Lattice gas on a chain with the infinite-range repulsion 1296/r⁴, altered at short range

Each site of an infinite chain holds at most one classical particle, and every pair at distance r costs V(r) = 1296/r⁴, except that V(1) = 81 and V(3) = 81. Bound the least energy per site, E₀, over all configurations of density θ = 1/5, 3/8, 3/7 or 3/5.

Bounds, including those on the terms of a sum, are rounded outwards (lower ones down, upper ones up). Gaps come from the printed bounds.

Number the particles along the chain. The distance from one to its k-th successor is an integer with mean k/θ. If a potential U is convex, Jensen's inequality says that it costs least when that distance takes only the two nearest integers. Summing over k gives Hubbard's lower bound.

Here V = 81, 81, 81, 81/16, 2.0736, 1, … is not convex, as its second difference is −1215/16 at r = 3. The greatest convex U below V differs from it in U(2) = 891/16 and U(3) = 243/8.

Another bound treats distances below R exactly, by a linear program over the frequencies of R-site windows. The positive tail can be dropped, or kept as a convex potential by extending it linearly inwards. For R = 4 the extension is 14.0292, 11.0403 and 8.0514 at r = 1, 2 and 3, which leaves 66.9708, 69.9597 and 72.9486 for the windows. Hubbard's bound on the convex part is then added to theirs.

At θ = 1/5, k = 1 costs at least U(5) = 2.0736 per particle. Each further step in k adds 5 to the distances, and all those terms add at least 0.17070. The sum, times θ, gives E₀ ≥ 0.44886. Particles at ⌊k/θ⌋ repeat 10000 and have just these distances, at all of which U = V, so they are a ground state, and the same series, rounded up, gives E₀ ≤ 0.44887.

At θ = 3/8, k = 1 to 3 cost at least (U(2) + 2U(3))/3 = 38.8125, (2U(5) + U(6))/3 ≥ 1.7157 and U(8) ≥ 0.3164 per particle. Each further 3 in k adds 8 to the distances, and all those terms add at least 0.1943. The sum, times θ, gives E₀ ≥ 15.389. The most even pattern, 10100100 repeated, has E ≤ 31.210. Domains that repeat 11000110001000 on 7/12 and 11000 on 5/12 of the chain do better, with E ≤ 15.513. So Hubbard's bound leaves a gap of 0.80% of that energy. The table gives the lower bounds from windows, with their gaps.

R | tail dropped | tail kept
4 | 13.500 (13%) | 15.389 (0.80%)
6 | 15.245 (1.7%) | 15.440 (0.47%)
8 | 15.370 (0.92%) | 15.506 (0.045%)
10 | 15.433 (0.52%) | 15.506 (0.045%)

So 15.506 ≤ E₀ ≤ 15.513.

At θ = 3/7, k = 1 to 3 cost at least (2U(2) + U(3))/3 = 47.25, (U(4) + 2U(5))/3 = 3.0699 and U(7) ≥ 0.5397 per particle. Each further 3 in k adds 7 to the distances, and all those terms add at least 0.3325. The sum, times θ, gives E₀ ≥ 21.939. The most even pattern, 1010100 repeated, has E ≤ 36.404. Domains that repeat 11000 on 5/21 and 1110001100011000 on 16/21 of the chain do better, with E ≤ 25.378. So Hubbard's bound leaves a gap of 14%.

R | tail dropped | tail kept
4 | 23.142 (8.8%) | 25.270 (0.43%)
6 | 24.897 (1.9%) | 25.270 (0.43%)
8 | 25.234 (0.57%) | 25.363 (0.059%)
10 | 25.262 (0.46%) | 25.373 (0.020%)

So 25.373 ≤ E₀ ≤ 25.378.

At θ = 3/5, k = 1 to 3 cost at least (U(1) + 2U(2))/3 = 64.125, (2U(3) + U(4))/3 = 21.9375 and U(5) = 2.0736 per particle. Each further 3 in k adds 5 to the distances, and all those terms add at least 1.3030. The sum, times θ, gives E₀ ≥ 53.663. The most even pattern, 11010 repeated, has E ≤ 84.039. Repeating 11100 does better, with E ≤ 68.923. So Hubbard's bound leaves a gap of 22%.

R | tail dropped | tail kept
4 | 64.800 (6.0%) | 68.850 (0.11%)
6 | 68.069 (1.2%) | 68.850 (0.11%)
8 | 68.577 (0.50%) | 68.919 (0.0058%)
10 | 68.719 (0.30%) | 68.919 (0.0058%)

So 68.919 ≤ E₀ ≤ 68.923.

The linear programs took 0.5 s.